Raising a lower bound with batches of operators: 6 electrons in 6 orbitals of triplet meta-benzyne

Triplet meta-benzyne (C₆H₄, SMILES [c]1c[c]ccc1, with its heavy atoms numbered from the left). Bond lengths in Å: C1–C2, C1–C6 1.37; C5–C6 1.39. We keep 6 electrons in 6 localized ROHF/6-31G orbitals of the triplet, and freeze the other 34. Filled in the mean field: 1 = σ(C1–C2), 2 = π(C1–C6–C5). Half filled: 3 = sp(C1), 4 = sp(C3). Empty: 5 = π*(C2–C1–C6), 6 = σ*(C1–C2).

Let a_p and b_p remove an up and a down electron from orbital p, and E_pq = a_p†a_q + b_p†b_q. Then H = Σ h_pq E_pq + ½ Σ (pq|rs) (E_pq E_rs − δ_qr E_ps) is defined by these rounded integrals, with h_pq = h_qp and (pq|rs) = (qp|rs) = (rs|pq). Any others are set to zero. That can drop small repulsion integrals, apart from their mean field, which we add to h. With that and the rounding, this H is only a model of the active space. Energies are in millihartree.
h11 = −2907, h22 = −1898, h33 = −2167, h44 = −1550, h55 = −1873, h66 = −1658, h13 = 24, h14 = −71, h16 = −133, h25 = 197, h34 = −28, h36 = −21, h46 = −100
(11|11) = 733, (11|22) = 298, (11|33) = 469, (11|44) = 260, (11|55) = 456, (11|66) = 668, (22|22) = 396, (22|33) = 316, (22|44) = 200, (22|55) = 350, (22|66) = 300, (33|33) = 604, (33|44) = 193, (33|55) = 434, (33|66) = 471, (44|44) = 604, (44|55) = 223, (44|66) = 268, (55|55) = 445, (55|66) = 463, (66|66) = 663
(12|12) = 9, (13|13) = 39, (14|14) = 11, (15|15) = 24, (16|16) = 143, (23|23) = 9, (24|24) = 3, (25|25) = 69, (26|26) = 6, (34|34) = 2, (35|35) = 29, (36|36) = 33, (46|46) = 10, (56|56) = 32
(11|13) = −30, (11|14) = 51, (11|16) = 5, (11|25) = −81, (11|36) = 35, (11|46) = 31, (22|13) = −7, (22|14) = 11, (22|16) = 40, (22|25) = 36, (22|34) = −3, (22|36) = −17, (22|46) = 12, (33|13) = 42, (33|14) = 35, (33|16) = 94, (33|25) = −79, (33|36) = −6, (33|46) = 32, (44|13) = −20, (44|14) = −36, (44|16) = −28, (44|25) = −10, (44|36) = 11, (44|46) = −37, (55|14) = 26, (55|16) = 47, (55|25) = −42, (55|46) = 23, (66|13) = −29, (66|14) = 42, (66|25) = −79, (66|36) = 24, (66|46) = 28
(12|15) = −11, (12|23) = 3, (12|26) = 6, (12|35) = −8, (12|45) = −2, (12|56) = −14, (13|14) = 3, (13|16) = 26, (13|25) = −8, (13|34) = 4, (13|36) = 15, (13|46) = 2, (14|16) = 14, (14|25) = −10, (14|36) = 2, (14|46) = 7, (15|23) = −6, (15|24) = −2, (15|26) = −10, (15|35) = 13, (15|45) = 3, (15|56) = 15, (16|25) = −25, (16|36) = −24, (16|46) = 19, (23|35) = −14, (23|56) = −4, (24|56) = −2, (25|36) = −4, (25|46) = −8, (26|35) = −4, (26|45) = −2, (26|56) = −11, (34|36) = 4, (35|45) = 2, (35|56) = 12, (36|46) = −2, (45|56) = 5

E₀ is the lowest energy of this finite-basis H for 6 electrons with total spin 1. ⟨H⟩ is linear in the moments γ_pq = ⟨E_pq⟩ and Γ(pq|rs) = ⟨E_pq E_rs⟩ − δ_qr γ_ps, the spin-free one- and two-electron reduced density matrices (RDMs). As H is real, we can take the state to be real, with γ_pq = γ_qp and Γ(pq|rs) = Γ(rs|pq) = Γ(qp|sr). Minimizing ⟨H⟩ over all values of the moments that meet a chosen set of necessary conditions is a semidefinite program, and gives a lower bound (the variational 2-RDM method, or bootstrap).

Our operators are the excitations E_pq, the triplet excitations M_pq = √6 b_p†a_q, the singlet pairs S_pq = b_q a_p + b_p a_q, the triplet pairs T_pq = √6 a_q a_p, the hole pairs S† and T†, and c_p = √2 a_p and c†. The square roots only clear fractions. Averaging a state over all directions of its spin leaves γ and Γ unchanged, so we always do so, for trial states too. Then γ and Γ determine the averages of our operators' products.

The N-representability conditions that we impose are:
- Sum rules, two for the number of electrons and one for the total spin: Σ γ_pp = 6, Σ_r Γ(pq|rr) = 5γ_pq and Σ Γ(pq|qp) = −10.
- Box bounds: 0 ≤ γ_pp ≤ 2, 0 ≤ Γ(pp|qq) ≤ 4, and any other γ is within ±1 and Γ within ±2.
- ⟨A†A⟩ ≥ 0 for each single operator A above.
- The square O†O has ⟨O†O⟩ ≥ 0 for every real combination O of the operators in a chosen basis, so that their moment matrix ⟨A†B⟩ is positive semidefinite. It has a block for each type of operator, and the constant 1 counts as type E. Complete blocks give the P (S, T), Q (S†, T†) and G (E, M) conditions.

This H is small enough to diagonalize, so we do that first. To make a trial state, we take the main kets of the exact lowest state, and optimize and round their amplitudes. This trial state, which we don't normalize, gives an upper bound. In its kets, pq creates the singlet pair a_p†b_q† + a_q†b_p†, pp creates a_p†b_p†, and a lone p creates a_p†.
ψ = 200|11 22 3 4⟩ − 15|11 55 3 4⟩ − 12|22 66 3 4⟩ − 7|11 23 4 5⟩ − 3|22 33 4 6⟩ + 3|22 36 1 4⟩ − 3|22 66 1 4⟩ − 2|12 56 3 4⟩ − 2|14 22 3 6⟩ + 2|22 55 1 4⟩ − 2|22 55 3 4⟩ − 2|22 66 1 3⟩ + 2|25 44 1 3⟩ + |16 25 3 4⟩
Its energy is U ≈ −8422.006, and its correlation energy, counted from its first ket, is 17.0. The orbitals hold 1.99, 1.99, 1.00, 1.00, 0.01 and 0.01 electrons. By the gap we mean U minus the lower bound, and by a gain or loss a rise or fall of the lower bound. We also solve with complete blocks beforehand, and use that bound and E₀ to judge our progress and decide when to stop.

We start from 51 operators, and add 24 by a quick search that, after each solve, takes the candidate with the highest estimated gain per operator. That gives this basis:
Complete blocks: S†, T, T†
Block E: 1, E16, E25, E33, E36, E44, E46, E52, E61, E66
Block S: all but S12, S13, S14, S16, S22, S23 and S24
The bound is then −8449.70.

For a large molecule, one solve for each operator is too slow, so here we add batches of up to 8. A candidate is an operator or small group that would give its block a negative eigenvalue at the minimizer, and its square is that of the lowest eigenvector. In each round we shortlist up to 80 candidates, by cheap estimates that use ψ. Choices are made before rounding, and ties or very near ties are broken arbitrarily. Gains, losses and computed bounds follow from the rounded gaps, so a very small gain or loss shows as zero. Moments, matrix entries, weights and other diagnostics are each rounded from unrounded values, so they can disagree in the last digits, or show as zero when small. Numbers are computed in floating point unless they are called proved. Proved bounds are rounded outwards, and the windows between them come from the printed numbers, as do percentages. By the minimizer we mean the optimal moments, taken near their analytic centre if they aren't unique.

If a square averages to −v at the minimizer, forcing it up to zero should raise the bound by about kv²/2, where k is its stiffness. A new operator often gains more than that, since it allows other squares too. One extra solve gives the stiffness of every square: 1/k = gᵀ(∇²Φ)⁻¹g, where g is the gradient of that average with respect to the independent moments, and Φ = −μ Σ log det is the interior-point solver's barrier, summed over the blocks and scalar inequalities, at the central path's point with μ = gap/200.

Candidates can overlap, if they push the minimizer the same way. With C_ij = g_iᵀ(∇²Φ)⁻¹g_j, the overlap of two is C_ij/√(C_ii C_jj), and a batch's joint estimate is the maximum of w·v − wᵀCw/2 over weights w ≥ 0. We fill batches in several ways: by violation per operator, by estimate per operator, by whatever adds most to the joint estimate per operator, and by estimate within each of the two most promising blocks, if that gives a full batch that is new. To offset the factors √6, we divide the violations in blocks M, T and T† by 3 before comparing them. We then solve again for each batch and keep the best. The gains of single candidates and pairs are shown only for comparison, and the pairs are mostly those with the lowest and highest overlaps.

Round 1. The gap is 27.69.
The off-diagonal moments that lower the minimizer's energy most, relative to ψ, are Γ(16|16) = −0.19 (−0.12 in ψ; coefficient 143 in ⟨H⟩, counting every term with this moment), Γ(25|25) = −0.28 (−0.15 in ψ; coefficient 69 in ⟨H⟩), Γ(14|33) = −0.08 (0.00 in ψ; coefficient 70 in ⟨H⟩) and γ25 = −0.046 (−0.032 in ψ; coefficient 394 in ⟨H⟩).
The candidates in any of the batches:
add | lowest eigenvector of the enlarged matrix | eigenvalue −v | eigenvector's square in ψ | k | kv²/2 | gain
E14 | 0.7 E14 + 0.5 E33 − 0.3 E25 − 0.2 E44 + … | −0.065 | 0.025 | 760 | 1.6 | 2.95
E15, E56 | 0.8 E56 + 0.7 E15 | −0.058 | 0.0058 | 360 | 0.61 | 0.67
E31 | 0.7 E36 − 0.5 E25 + 0.3 E46 + 0.1 E31 + … | −0.023 | 0.032 | 1400 | 0.37 | 1.18
E34 | 0.7 E34 − 0.6 E16 − 0.1 E46 + 0.09 E52 + … | −0.066 | 0.014 | 79 | 0.17 | 0.37
E41 | 0.9 E25 − 0.3 E46 − 0.2 E41 + 0.1 E52 + … | −0.057 | 0.054 | 870 | 1.4 | 2.78
E43 | 0.7 E43 + 0.7 E25 + 0.09 E52 − 0.08 E16 + … | −0.16 | 0.005 | 24 | 0.31 | 0.29
E55 | 0.6 E44 − 0.5 E55 − 0.4 E36 − 0.3 + … | −0.027 | 0.010 | 1500 | 0.55 | 2.58
E63 | 0.8 E16 + 0.6 E25 − 0.2 E66 − 0.1 E63 + … | −0.018 | 0.018 | 2200 | 0.36 | 1.43
E64 | 0.7 E25 − 0.7 E16 − 0.1 E64 + 0.1 E52 + … | −0.023 | 0.027 | 1800 | 0.48 | 1.45
S13 | 0.7 S66 − 0.4 S55 − 0.4 S36 − 0.3 S13 + … | −0.074 | 0.050 | 400 | 1.1 | 2.28
S14 | 0.9 S66 + 0.3 S46 + 0.2 S14 + 0.1 S55 + … | −0.049 | 0.041 | 410 | 0.49 | 1.15
S16 | 0.7 S16 + 0.7 S55 − 0.09 S46 + 0.06 S36 + … | −0.13 | 0.013 | 94 | 0.79 | 1.89
S22 | 0.9 S55 + 0.2 S25 + 0.1 S22 + 0.1 S66 + … | −0.077 | 0.019 | 610 | 1.8 | 2.36
S23 | 0.8 S35 + 0.5 S56 − 0.2 S23 + 0.2 S15 + … | −0.034 | 0.026 | 910 | 0.53 | 1.03
Some pairs of them:
one | other | overlap | gain from both
E15, E56 | S16 | 0.97 | 1.89
E31 | E41 | −0.16 | 4.46
E43 | E63 | 0.04 | 1.75
E63 | S13 | 0.39 | 2.74
The batches:
filled by | candidates | sum of estimates | joint estimate | gain
most violated | E43; S16; S22; S13; E34; E14; E41; S14 | 7.66 | 7.1 | 11.93
highest estimates | S22; E14; E41; S13; S16; E55; S23; S14 | 8.26 | 7.3 | 13.77
best joint estimate | S22; E41; S13; S16; S14; E31; E14; S23 | 8.08 | 8.2 | 14.26
block E only | E14; E41; E55; E64; E31; E63; E15, E56 | 5.37 | 5.3 | 11.69
We keep E14, E31, E41, S13, S14, S16, S22 and S23.

The dual solution is a certificate: it writes ⟨H⟩ as the bound plus nonnegative terms, such as weighted squares. A term's slack is its value in ψ, so the slacks add up to the gap and show where the bound, or ψ, falls short. In a tight certificate, an operator's square can therefore have a large weight only if the operator nearly annihilates ψ. A certificate's split into squares isn't unique, so squares that we quote in different places can come from different splits.

Round 2. The gap is 13.43.
Terms with most slack, taking at most one from each block: the square of S12† + 0.32 S24† + 0.28 S23† − 0.15 S15† + … with weight 73 has 1.7; the square of E16 − 0.62 E44 + 0.51 E46 + 0.43 + … with weight 144 has 1.3; the square of M12 with weight 40 has 1.1.
The candidates in any of the batches:
add | eigenvector | −v | in ψ | k | kv²/2 | gain
E13 | 0.7 E44 − 0.5 E13 − 0.4 E33 − 0.3 + … | −0.011 | 0.0017 | 1300 | 0.08 | 0.29
E22 | 0.6 E33 + 0.4 E36 − 0.3 E16 − 0.3 E22 + … | −0.011 | 0.0063 | 3700 | 0.22 | 0.89
E34 | 0.7 E34 + 0.6 E14 + 0.3 E25 + 0.03 E52 + … | −0.025 | 0.0027 | 140 | 0.04 | 0.24
E43 | 0.7 E43 − 0.6 E16 + 0.4 E25 + 0.06 E52 + … | −0.028 | 0.0025 | 29 | 0.01 | 0.05
E55 | 0.5 E16 − 0.4 E36 + 0.4 E44 − 0.4 E55 + … | −0.010 | 0.0084 | 2600 | 0.13 | 0.56
E63 | 0.8 E16 − 0.6 E14 − 0.2 E46 − 0.05 E63 + … | −0.0026 | 0.0042 | 14000 | 0.05 | 0.37
E64 | 0.7 E25 − 0.7 E14 − 0.1 E64 − 0.1 E16 + … | −0.012 | 0.014 | 2900 | 0.21 | 0.46
M13, M22 | 0.8 M22 + 0.7 M13 | −0.014 | 0.012 | 710 | 0.07 | 0.13
M16, M25, M52, M61 | 0.7 M16 − 0.7 M25 + 0.1 M52 − 0.1 M61 | −0.059 | 0.036 | 280 | 0.49 | 0.87
S12 | S56 + 0.2 S35 − 0.1 S12 − 0.1 S15 + … | −0.021 | 0.014 | 4100 | 0.90 | 1.30
S24 | S56 − 0.2 S45 − 0.1 S24 − 0.09 S15 + … | −0.010 | 0.012 | 1500 | 0.08 | 0.20
Some pairs of them:
one | other | overlap | gain from both
E22 | E55 | 0.68 | 1.10
E43 | E64 | −0.06 | 0.57
M13, M22 | S12 | −0.17 | 1.45
M16, M25, M52, M61 | S12 | 0.43 | 1.57
The batches:
filled by | candidates | sum of estimates | joint estimate | gain
most violated | E43; E34; S12; E64; E13; E22; S24; E55 | 1.67 | 1.5 | 3.57
highest estimates | S12; E22; E64; E55; M16, M25, M52, M61 | 1.95 | 1.5 | 3.28
best joint estimate | S12; E64; E22; E13; M13, M22; E63; E55 | 1.66 | 1.7 | 3.50
We keep E13, E22, E34, E43, E55, E64, S12 and S24. The sum E22 + E55 counts the electrons in π(C1–C6–C5) and π*(C2–C1–C6) together, and that number fluctuates much less than its parts: its variance is 0.00079 in ψ, against 0.025 for E22 alone. The new certificate has E22 in the square of E22 + 0.83 E55 + 0.53 E25 − 3.28 + …, with weight 102, and its cross terms with E22 supply 107 of the coefficient 394 of γ25 in ⟨H⟩.

Round 3. The gap is 9.86.
Slack in each block or other part of the certificate, leaving out any that rounds to zero: single operators 1.2, E 1.7, S 2.8, S† 3.3, T 0.4, T† 0.5.
Terms with most slack: the square of S35 + 0.83 S56 + 0.28 S15 − 0.2 S26 + … with weight 50 has 1.1; the square of S23† + 0.95 S12† − 0.85 S15† − 0.18 S35† + … with weight 25 has 0.8.
Off the diagonal, the energy is lowered most by γ25 = −0.046 (−0.032 in ψ; coefficient 394 in ⟨H⟩), Γ(16|16) = −0.145 (−0.118 in ψ; coefficient 143 in ⟨H⟩), Γ(25|25) = −0.20 (−0.15 in ψ; coefficient 69 in ⟨H⟩) and Γ(13|36) = −0.10 (−0.03 in ψ; coefficient 30 in ⟨H⟩).
The candidates in any of the batches:
add | eigenvector | −v | in ψ | k | kv²/2 | gain
E26, E51 | E26 − 0.05 E51 | −0.0046 | 0.0037 | 8800 | 0.09 | 0.10
E63 | 0.7 E16 − 0.5 E13 + 0.3 E25 − 0.08 E63 + … | −0.0022 | 0.0050 | 11000 | 0.03 | 0.17
M11, M22 | 0.8 M11 + 0.6 M22 | −0.0085 | 0.0054 | 1300 | 0.05 | 0.10
M16, M25, M33, M52 | 0.8 M25 − 0.6 M16 − 0.1 M52 + 0.09 M33 | −0.026 | 0.026 | 770 | 0.26 | 0.55
M16, M25, M52, M61 | 0.7 M16 − 0.7 M25 + 0.1 M52 − 0.08 M61 | −0.037 | 0.020 | 390 | 0.27 | 0.37
M55, M66 | 0.7 M55 + 0.7 M66 | −0.013 | 0.0055 | 1400 | 0.12 | 0.13
Some pairs of them:
one | other | overlap | gain from both
E26, E51 | M16, M25, M52, M61 | 0.59 | 0.38
E26, E51 | M55, M66 | 0.48 | 0.14
E63 | M55, M66 | −0.04 | 0.34
M11, M22 | M55, M66 | 0.29 | 0.64
The batches:
filled by | candidates | sum of estimates | joint estimate | gain
most violated | M16, M25, M52, M61; E26, E51; E63 | 0.39 | 0.29 | 0.62
highest estimates | M16, M25, M33, M52; M55, M66; E26, E51 | 0.47 | 0.34 | 0.83
best joint estimate | M16, M25, M33, M52; M55, M66; E63 | 0.41 | 0.37 | 1.02
block M only | M16, M25, M33, M52; M55, M66; M11, M22 | 0.43 | 0.35 | 1.21
We keep M11, M16, M22, M25, M33, M52, M55 and M66. To see why M25 and M52 go together, note that M25|11 55 3 4⟩ = −M52|11 22 3 4⟩. These kets have amplitudes −15 and 200 in ψ, so they cancel in M25 − 0.075 M52. Its square averages to 0.0044 in ψ, against 0.038 for M25 alone. The new certificate has M52 in the square of M25 + 0.41 M11 − 0.24 M16 − 0.09 M52 + …, with weight 35, and its cross terms with M52 supply 20 of the coefficient 69 of Γ(25|25) in ⟨H⟩.

Round 4. The gap is 8.65.
The candidates in any of the batches:
add | eigenvector | −v | in ψ | k | kv²/2 | gain
E12, E45 | 0.9 E45 − 0.5 E12 | −0.0023 | 0.0063 | 7800 | 0.02 | 0.04
E12, E65 | 0.8 E12 − 0.6 E65 | −0.0043 | 0.0048 | 9000 | 0.08 | 0.23
E21, E24, E56 | 0.7 E56 − 0.5 E24 − 0.5 E21 | −0.0085 | 0.0048 | 2900 | 0.10 | 0.37
E21, E56 | 0.8 E56 − 0.6 E21 | −0.0049 | 0.0044 | 10000 | 0.12 | 0.28
E23, E45, E53 | 0.7 E45 + 0.7 E23 − 0.08 E53 | −0.0074 | 0.0068 | 35 | <0.01 | 0.00
E63 | 0.7 E16 − 0.6 E13 − 0.3 E14 − 0.08 E63 + … | −0.0024 | 0.0064 | 12000 | 0.03 | 0.20
M13 | 0.6 M25 − 0.6 M13 − 0.4 M11 − 0.3 M22 + … | −0.0092 | 0.013 | 1300 | 0.06 | 0.18
M14 | 0.6 M11 − 0.5 M55 + 0.5 M25 + 0.3 M14 + … | −0.0019 | 0.0081 | 2400 | <0.01 | 0.07
M31 | M25 − 0.3 M16 − 0.09 M52 + 0.04 M31 + … | −0.0051 | 0.014 | 3500 | 0.05 | 0.14
M36 | 0.7 M55 + 0.5 M36 − 0.4 M25 − 0.2 M66 + … | −0.0078 | 0.010 | 1300 | 0.04 | 0.13
M41 | M11 + 0.2 M22 − 0.1 M16 − 0.016 M41 + … | −0.00078 | 0.0062 | 15000 | <0.01 | 0.04
M44 | 0.9 M25 − 0.3 M66 − 0.3 M11 − 0.03 M44 + … | −0.0020 | 0.0056 | 3200 | 0.01 | 0.06
M46 | 0.6 M66 + 0.5 M55 + 0.5 M46 − 0.3 M22 + … | −0.0032 | 0.0062 | 1700 | 0.01 | 0.07
M61 | 0.8 M16 − 0.6 M25 − 0.08 M33 − 0.07 M61 + … | −0.020 | 0.013 | 1700 | 0.34 | 0.65
Some pairs of them:
one | other | overlap | gain from both
E12, E45 | E21, E56 | −0.16 | 0.43
E12, E65 | E21, E56 | 0.86 | 0.32
E21, E56 | M61 | −0.36 | 0.93
M13 | M31 | 0.52 | 0.26
The batches:
filled by | candidates | sum of estimates | joint estimate | gain
most violated | M61; M13; E21, E24, E56; M36; E63; M31 | 0.62 | 0.64 | 1.86
highest estimates | M61; E21, E56; M13; M31; E12, E65; M36 | 0.69 | 0.81 | 1.62
best joint estimate | M61; E21, E56; M13; E63; E12, E45; M36 | 0.61 | 0.92 | 1.74
block M only | M61; M13; M31; M36; M46; M44; M41; M14 | 0.51 | 0.49 | 2.10
block E only | E21, E56; E12, E65; E63; E23, E45, E53 | 0.23 | 0.15 | 0.72
We keep M13, M14, M31, M36, M41, M44, M46 and M61. Note that M16|22 66 3 4⟩ = −M61|11 22 3 4⟩. These kets have amplitudes −12 and 200 in ψ, so they cancel in M16 − 0.06 M61. Its square averages to 0.0037 in ψ, against 0.025 for M16 alone. The new certificate has M61 in the square of M16 + 0.19 M13 − 0.18 M36 − 0.07 M61 + …, with weight 127, and its cross terms with M61 supply 54 of the coefficient 143 of Γ(16|16) in ⟨H⟩.

With 32 operators added, the bound is −8428.56 and the gap is 6.55. We stop here, because we find too few candidates to choose between batches.

To judge what completing one block would gain, we can add up kv²/2 over the negative eigenvectors that it would have at the last minimizer:
block | lowest eigenvalue | Σ kv²/2 | gain
E | −0.011 | 0.13 | 1.27
M | −0.0064 | 0.15 | 0.80
Completing every block, which gives all of P, Q and G, would leave a gap of 4.70. Adding the T1 and T2 conditions as well, ⟨O†O + OO†⟩ ≥ 0 for every cubic O, would leave 0.918.

The sum-of-squares certificate for the conditions that we chose, rounded to rational numbers and verified in exact arithmetic, proves E₀ ≥ −8428.56. These are some of its main squares:
weight | operator | slack
444 | E44 + 0.51 E22 + 0.41 E55 − 2.35 + … | 0.3
234 | E16 + 0.32 E33 + 0.18 E22 − 0.68 + … | 0.3
194 | E22 + 0.95 E55 + 0.54 E33 − 2.53 + … | 0.2
129 | M16 − 0.18 M36 + 0.17 M13 − 0.12 M66 + … | 0.5
123 | S66 − 0.26 S36 + 0.08 S55 − 0.08 S13 + … | 0.3
56 | M25 + 0.2 M55 − 0.08 M52 − 0.07 M13 + … | 0.3
Since E16 takes an electron from the nearly empty σ*(C1–C2), it nearly annihilates ψ, and its square averages to only 0.0085 there.

With the trial state, we have proved −8428.56 ≤ E₀ ≤ −8422.00, a window of 6.56, or 39% of ψ's correlation energy. Our earlier diagonalization gave E₀ ≈ −8422.63, so the lower bound is off by 5.93 and the upper by 0.63.